A moment hierarchy for spins 1/2 on a polyhedron of 16 triangles and 10 quadrilaterals

All 20 sites have spin s = 1/2. H = Σ J Sᵢ·Sⱼ over 44 bonds:
J = 1 on the path 1–2–…–20, 1–3, 1–4, 2–4, 2–9, 2–19, 3–5, 3–18, 4–8, 5–16, 6–8, 6–10, 6–15, 7–10, 8–10, 9–13, 11–13, 11–14, 11–15, 12–14, 13–19, 14–20, 16–18, 16–20, 17–20, 18–20
It has 1,048,576 states and 8 site symmetries. Enclose its ground-state energy E₀.

Bounds are rounded outwards (lower ones down, upper ones up). Gaps and percentages come from the printed bounds.

Luttinger–Tisza. As a matrix, J + diag(μ) ⪰ 0 for μ = 1 on {1,7,12,17}, 3 on {2,3,4,6,8,10,11,13,14,16,18,20} and 4 on {5,9,15,19}. Then H + ½Σ μSᵢ² is a sum of squares, and E₀ ≥ −½Σ μ s(s+1) = −½(4×1×0.75 + 12×3×0.75 + 4×4×0.75) ≥ −21.000. With s² instead, unentangled states have ⟨H⟩ ≥ −7.000.

Or split H into solvable pieces and their symmetry images, and add up the minima. S(A) sums the spins on the sites A:
  0.5 S(1,2,3,4)² ≥ 0; likewise S(6,7,8,10)², S(11,12,13,14)² and S(16,17,18,20)²
  0.5 S₅·S(3,6,16) ≥ −0.5×(1/2)×(3/2 + 1) = −0.625 [8 images]
  0.5 S₃·S(5,18) ≥ −0.5×(1/2)×(1 + 1) = −0.5 [8 images]
Pairs in several pieces get their full J: 2×0.5 = 1 on 2–9, 3–5, 3–18 (and pairs equivalent by symmetry). Subtract the squares' s(s+1) terms, 8×0.75 = 6. So E₀ ≥ −8×0.625 − 8×0.5 − 6 = −15. Luttinger–Tisza's optimum would make 0.5 S₅·S(3,6,16) ≈ −1.12, below its minimum.

Singlets on 1–2, 3–18, 4–8, 5–6, 7–10, 9–13, 11–12, 14–15, 16–17, 19–20 give E₀ ≤ −10×0.75 = −7.5.

Matrix-product states of spin 0 keeping 10, 30, 100 and 252 multiplets (3 s) certify E₀ ≤ −10.831, −10.969, −10.985 and −10.985. From below, minimize ⟨H⟩ over moments that obey ⟨O†O⟩ ≥ 0 for O in a growing span of operators, and two commutator conditions that any ground state meets. Quadratics are Sᵢ·Sⱼ, Sᵢ×Sⱼ and the symmetric traceless tensors SᵢᵃSⱼᵇ. Gaps are relative to the best trial energy, −10.985:
  the identity and the 20 spins, which is Luttinger–Tisza with the best μ (33 moments, <0.1 s): E₀ ≥ −21.000, gap 91%
  + quadratics on the 44 bonds (355 moments, 0.2 s): E₀ ≥ −11.497, gap 4.7%
  + quadratics on 112 pairs within distance 2 (1497 moments, 3 s): E₀ ≥ −11.361, gap 3.4%
  + quadratics on all 190 pairs (1955 moments, 7 s): E₀ ≥ −11.268, gap 2.6%
  + ⟨[H, Sᵢ·Sⱼ×Sₖ]⟩ = 0 (1955 moments, 9 s): E₀ ≥ −11.248, gap 2.4%
  + ⟨[O†, [H, O]]⟩ ≥ 0 (1955 moments, 35 s): E₀ ≥ −11.165, gap 1.6%
So −0.5583 ≤ E₀/20 ≤ −0.5492. Entanglement gains at least −7 + 10.985 = 3.985, and the enclosure's width, 0.18, is 4.5% of that.

The quadratics gain 9.732 in reaching −11.268. That bound falls to −11.348 (under 1% of the gain lost) without Sᵢ·Sⱼ, falls to −11.337 (under 1% of the gain lost) without Sᵢ×Sⱼ and falls to −11.279 (under 1% of the gain lost) without the tensors.

Uncertified mean ⟨Sᵢ·Sⱼ⟩ in the last relaxation (trial state in brackets), for 64 of the 190 pairs:
  distance 1: 0.145 (0.199) on 4 pairs like 1–2, −0.424 (−0.437) on 8 pairs like 1–3, −0.279 (−0.294) on 8 pairs like 2–3, −0.378 (−0.370) on 8 pairs like 2–9, 0.197 (0.212) on 4 pairs like 3–4, −0.311 (−0.312) on 8 pairs like 3–5, −0.347 (−0.330) on 4 pairs like 3–18
  distance 2: 0.201 (0.211) on 4 pairs like 1–5
  distance 3: −0.164 (−0.183) on 8 pairs like 1–6
  distance 4: −0.103 (−0.126) on 8 pairs like 1–11
The pieces' gap of 37% arises as the trial state's unrounded correlations give 0.5 S(1,2,3,4)² ≈ 0.45 against 0, 0.5 S₅·S(3,6,16) ≈ −0.53 against −0.625 and 0.5 S₃·S(5,18) ≈ −0.32 against −0.5.

With ⟨H⟩ at most the trial energy, quadratics and commutators certify that in any ground state ⟨Sᵢ·Sⱼ⟩, averaged over the 4 pairs like 3–4, is in [0.02, 0.235], out of [−0.75, 0.25]. Likewise S(S+1) ≤ 2.1, so the total spin is at most 1.